Casimir bounds for Cu₁₂Fe₂ as a hexacapped hexagonal bipyramid

Sites 1…12 are Cu²⁺ (s = 1/2); sites 13, 14 are Fe³⁺ (s = 5/2). H = Σ J Sᵢ·Sⱼ over 36 bonds (model values, cm⁻¹):
J = 60 on 7–13, 8–14, 9–13, 10–14, 11–13, 12–14
J = 20 on 1–7, 1–12, 1–13, 1–14, 2–7, 2–8, 2–13, 2–14, 3–8, 3–9, 3–13, 3–14, 4–9, 4–10, 4–13, 4–14, 5–10, 5–11, 5–13, 5–14, 6–11, 6–12, 6–13, 6–14
J = −20 on 1–2, 1–6, 2–3, 3–4, 4–5, 5–6
Bound E₀, the lowest of its 147,456 energies, by splitting H into solvable pieces.

Bounds are rounded outwards (lower ones down, upper ones up). Gaps, the slack and its shares come from the printed numbers.

If H is a sum of pieces, E₀ is at least the sum of their lowest eigenvalues. S(A) sums the spins on the sites A, so S(A)² = Σ s(s+1) + 2Σ Sᵢ·Sⱼ. Two such spins of sizes a and b, coupled to c (written a ⊗ b → c), have S(A)·S(B) = [c(c+1) − a(a+1) − b(b+1)]/2. Images are under the 12 symmetries generated by (2 6)(3 5)(7 12)(8 11)(9 10)(13 14) and (1 2)(3 6)(4 5)(8 12)(9 11).

Minimizing each bond, E₀ ≥ −6×20×(1/2)×(1/2) − 12×20×(1/2)×(1/2 + 1) − 12×20×(1/2)×(5/2 + 1) − 6×60×(1/2)×(5/2 + 1) = −1260. That would need S₁₃·S(1…7,9,11) = −9×1.75 = −15.75, below its minimum −13.75.

A star is a site with some of its neighbours. A linear program shares the couplings among stars:
  20 S₁₃·S(1…7,9,11) ≥ −20×(5/2)×(9/2 + 1) = −275; likewise S₁₄·S(1…6,8,10,12)
  20 S₇·S(1,13) ≥ −20×(1/2)×(3 + 1) = −40 [12 images]
  −20 S₁·S₂ ≥ −20×(1/2)×(1/2) = −5; likewise S₁·S₆, S₂·S₃, S₃·S₄, S₄·S₅ and S₅·S₆
Pairs in several pieces get their full J: 3×20 = 60 on 7–13 (and pairs equivalent by symmetry). So E₀ ≥ −2×275 − 12×40 − 6×5 = −1060. No weights do better: ⟨Sᵢ·Sⱼ⟩ = 0.25 on 1–2; −0.25 on 1–7; −17/12 on 1–13; −1.75 on 7–13 (and images) obeys all such inequalities at this energy. But it makes S(1,2,7,13)² = 11 + 2×(0.25 − 2×0.25 − 2×17/12 − 1.75) = 4/3, below its minimum 2.

Adding triangles and tetrahedra:
  20 S₁₃·S(7,9,11) ≥ −20×(3/2)×(5/2 + 1) = −105; likewise S₁₄·S(8,10,12)
  10 S(1,7,13)² ≥ 10×(3/2)×(5/2) = 37.5 [12 images]
  −20 S₁·S₂ ≥ −20×(1/2)×(1/2) = −5; likewise S₁·S₆, S₂·S₃, S₃·S₄, S₄·S₅ and S₅·S₆
Pairs in several pieces get their full J: 3×20 = 60 on 7–13 (and pairs equivalent by symmetry). Subtract the squares' s(s+1) terms, 120×8.75 + 240×0.75 = 1230. So E₀ ≥ −2×105 + 12×37.5 − 6×5 − 1230 = −1020. Bicliques such as S(13,14)·S(1…6) gain nothing.

S(A)², S(B)² and S(A)·S(B) commute, so mixed pieces are solvable too, bonded or not:
  20 S₁₃·S(1…7,9,11) + 5 S(1…7,9,11)² is least at 5/2 ⊗ 9/2 → 2: 20×(−13.75) + 5×24.75 = −151.25 [2 images]
  −10 S(1,2,7)·S(3,4,9) + 2.5 S(1,2,7)² + 2.5 S(3,4,9)² is least at 3/2 ⊗ 3/2 → 3: −10×2.25 + 2.5×3.75 + 2.5×3.75 = −3.75 [6 images]
  −40 S₁·S₂ ≥ −40×(1/2)×(1/2) = −10; likewise S₁·S₆, S₂·S₃, S₃·S₄, S₄·S₅ and S₅·S₆
  40 S₇·S₁₃ ≥ −40×(1/2)×(5/2 + 1) = −70; likewise S₈·S₁₄, S₉·S₁₃, S₁₀·S₁₄, S₁₁·S₁₃ and S₁₂·S₁₄
Pairs in several pieces get their full J: 2×10 + 2×5 − 10 − 40 = −20 on 1–2; 2×10 − 2×10 = 0 on 1–3, 1–4; 10 + 2×5 = 20 on 1–7; 10 − 10 = 0 on 1–8, 1–9, 7–9; 40 + 20 = 60 on 7–13 (and pairs equivalent by symmetry). Subtract the squares' s(s+1) terms, 180×0.75 = 135. So E₀ ≥ −2×151.25 − 6×3.75 − 6×10 − 6×70 − 135 = −940.

Any state's mean energy bounds E₀ from above. A collinear state with 13, 14 down frustrates 1–7, 1–12, 2–7, 2–8, 3–8, 3–9, 4–9, 4–10, 5–10, 5–11, 6–11, 6–12 and gives −6×75 − 12×25 − 6×5 + 12×5 = −720. In a coupled state Sᵢ acts as gᵢS(A) (projection theorem), with g = 1 at first. Joining A to B adds the energy K times the product S(A)·S(B), where K = Σ J gᵢgⱼ over the bonds between them:
  Align S(1…6) to 3: g = 1/6, inner bonds −6×20×0.25 = −30.
  Align S(7,9,11) to 3/2: g = 1/3.
  Align S(8,10,12) to 3/2: g = 1/3.
  S(8,10,12) with S₁₄, 3/2 ⊗ 5/2 → 1: product (2 − 3.75 − 8.75)/2 = −5.25, K = 3×60×(1/3) = 60, energy −315; g scales by (3.75 − 5.25)/2 = −3/4 and 7/4.
  S(7,9,11) with S₁₃, 3/2 ⊗ 5/2 → 1: product (2 − 3.75 − 8.75)/2 = −5.25, K = 3×60×(1/3) = 60, energy −315; g scales by (3.75 − 5.25)/2 = −3/4 and 7/4.
  S(1…6) with S(7,9,11,13), 3 ⊗ 1 → 2: product (6 − 12 − 2)/2 = −4, K = 6×20×(−1/4)×(1/6) + 6×20×(1/6)×(7/4) = 30, energy −120; g scales by (12 − 4)/6 = 4/3 and −1/3.
  S(1…7,9,11,13) with S(8,10,12,14), 2 ⊗ 1 → 1: product (2 − 6 − 2)/2 = −3, K = 6×20×(−1/4)×(2/9) + 6×20×(2/9)×(7/4) = 40, energy −120.
So E₀ ≤ −30 − 2×315 − 2×120 = −900, with S = 1.

method | certified E₀ | relative gap to −914.93
36 bonds | ≥ −1260.00 | 38%
+ 1370 stars | ≥ −1060.00 | 16%
+ 36 triangles and tetrahedra | ≥ −1020.00 | 11%
+ 129 bicliques | ≥ −1020.00 | 11%
20 pieces as above | ≥ −940.00 | 2.7%
SDP, ⟨O†O⟩ ≥ 0 for O linear in the spins (13 moments, <0.1 s) | ≥ −1447.05 | 58%
SDP, O quadratic (315 moments, 0.5 s) | ≥ −916.41 | 0.16%
collinear | ≤ −720.00 | 21%
coupled | ≤ −900.00 | 1.6%
matrix-product state (80 multiplets kept, S = 1, 1 s) | ≤ −914.93 | 0

Uncertified ⟨Sᵢ·Sⱼ⟩, averaged over images, in the matrix-product state (coupled state in brackets): 0.25 (0.25) on 1–2, 0.22 (0.17) on 1–7, −1.33 (−1.17) on 1–13, −1.72 (−1.75) on 7–13. The last split's slack, −914.93 + 940 = 25.07, divides among its pieces by how far their means in that state (from unrounded correlations) exceed their minima:
piece | mean | minimum | share with images
20 S₁₃·S(1…7,9,11) + 5 S(1…7,9,11)² | −144.8 | −151.25 | 51%
40 S₇·S₁₃ | −68.64 | −70 | 33%
−10 S(1,2,7)·S(3,4,9) + 2.5 S(1,2,7)² + 2.5 S(3,4,9)² | −3.08 | −3.75 | 16%
−40 S₁·S₂ | −9.9998 | −10 | <0.5%